Three strictly correlated electrons in a row of three Gaussian dots

On a continuous line, the density ρ is a sum of normalized peaks, with weights 1.1 for exp(−x²), 0.9 for exp(−(x − 3)²) and 1 for exp(−2(x − 5)²). Pairs at distance d repel with w = exp(−d/4). V is the least mean repulsion of any plan, a joint distribution of the three positions with density ρ.

Bounds on the repulsion are rounded outwards (lower ones down, upper ones up), but the terms of a sum to the nearest. Gaps come from the printed numbers.

Let N(x) be the mean number to the left of x. For falling, convex w, Seidl's plan is optimal (Colombo, De Pascale and Di Marino): draw t uniformly from (0, 1), and put the electrons where N(x) = t, t + 1 and t + 2. It keeps the count in every interval as steady as whole numbers allow. Here the electrons' territories meet at x = 0.94 and 4.16.

To bound its energy, cut t into K equal slices. Since w is convex, a pair's mean repulsion in a slice is at least w at its mean distance (Jensen), and at most the chord of w there, drawn across all distances that the positions' ranges allow (w at the least, if they are unbounded). For K = 5, with the chords from unrounded positions:
t | ranges of the positions | mean positions | repulsion ≥ | ≤
0 to 0.2 | −∞ to −0.64, 0.94 to 2.14, 4.16 to 4.60 | −1.03, 1.53, 4.40 | 0.5273 + 0.2573 + 0.4880 ≥ 1.272 | 1.474
0.2 to 0.4 | −0.64 to −0.25, 2.14 to 2.70, 4.60 to 4.88 | −0.4330, 2.4470, 4.7437 | 0.4868 + 0.2741 + 0.5632 ≥ 1.324 | 1.332
0.4 to 0.6 | −0.25 to 0.08, 2.70 to 3.10, 4.88 to 5.13 | −0.081, 2.900, 5.003 | 0.4746 + 0.2806 + 0.5911 ≥ 1.346 | 1.351
0.6 to 0.8 | 0.08 to 0.43, 3.10 to 3.54, 5.13 to 5.42 | 0.25, 3.31, 5.27 | 0.4653 + 0.2851 + 0.6126 ≥ 1.363 | 1.370
0.8 to 1 | 0.43 to 0.94, 3.54 to 4.16, 5.42 to ∞ | 0.655, 3.834, 5.700 | 0.4517 + 0.2833 + 0.6272 ≥ 1.362 | 1.512

Averaging over the slices, with the last upper bound standing for V in gap/V:
K | V ≥ | V ≤ | gap/V | time
1 | 1.33 | 2.45 | 84% | 0.01 s
2 | 1.33 | 1.68 | 26% | 0.01 s
5 | 1.3334 | 1.4078 | 5.6% | 0.03 s
20 | 1.3340 | 1.3421 | 0.61% | 0.09 s
100 | 1.33417 | 1.33508 | 0.068% | 0.5 s
500 | 1.334186 | 1.334319 | 0.010% | 2 s

The dual certificate is the Kantorovich potential u, whose slope at x is the leftward force from the other electrons when one is at x. With u(−∞) = 0, uncertified and from unrounded positions:
x | ρ | N(x) | the others | u′ | u
−1.5 | 0.065 | 0.019 | 1.0, 4.2 | 0.19 | 0.79
−1 | 0.23 | 0.087 | 1.4, 4.4 | 0.20 | 0.89
−0.5 | 0.48 | 0.264 | 2.4, 4.7 | 0.19 | 0.98
0 | 0.62 | 0.550 | 3.0, 5.1 | 0.19 | 1.08
0.5 | 0.48 | 0.836 | 3.6, 5.5 | 0.19 | 1.17
1 | 0.24 | 1.016 | −1.6, 4.2 | −0.02 | 1.25
1.5 | 0.12 | 1.097 | −1.0, 4.4 | −0.01 | 1.24
2 | 0.20 | 1.168 | −0.7, 4.5 | 0.01 | 1.24
2.5 | 0.40 | 1.316 | −0.4, 4.8 | 0.02 | 1.25
3 | 0.51 | 1.550 | 0.0, 5.1 | 0.03 | 1.26
3.5 | 0.40 | 1.786 | 0.4, 5.4 | 0.04 | 1.28
4 | 0.29 | 1.952 | 0.8, 5.8 | 0.05 | 1.30
4.5 | 0.54 | 2.143 | −0.8, 1.9 | −0.20 | 1.24
5 | 0.81 | 2.498 | −0.1, 2.9 | −0.22 | 1.14
5.5 | 0.48 | 2.841 | 0.5, 3.6 | −0.23 | 1.03
6 | 0.11 | 2.977 | 0.9, 4.1 | −0.22 | 0.91

Moving the peaks, with their shapes fixed (K = 200):
centres | V ≥ | V ≤
0, 1.5, 2.5 | 1.90725 | 1.90774
0, 2.25, 3.75 | 1.59959 | 1.60003
0, 4.5, 7.5 | 0.93621 | 0.93659
0, 6, 10 | 0.67175 | 0.67229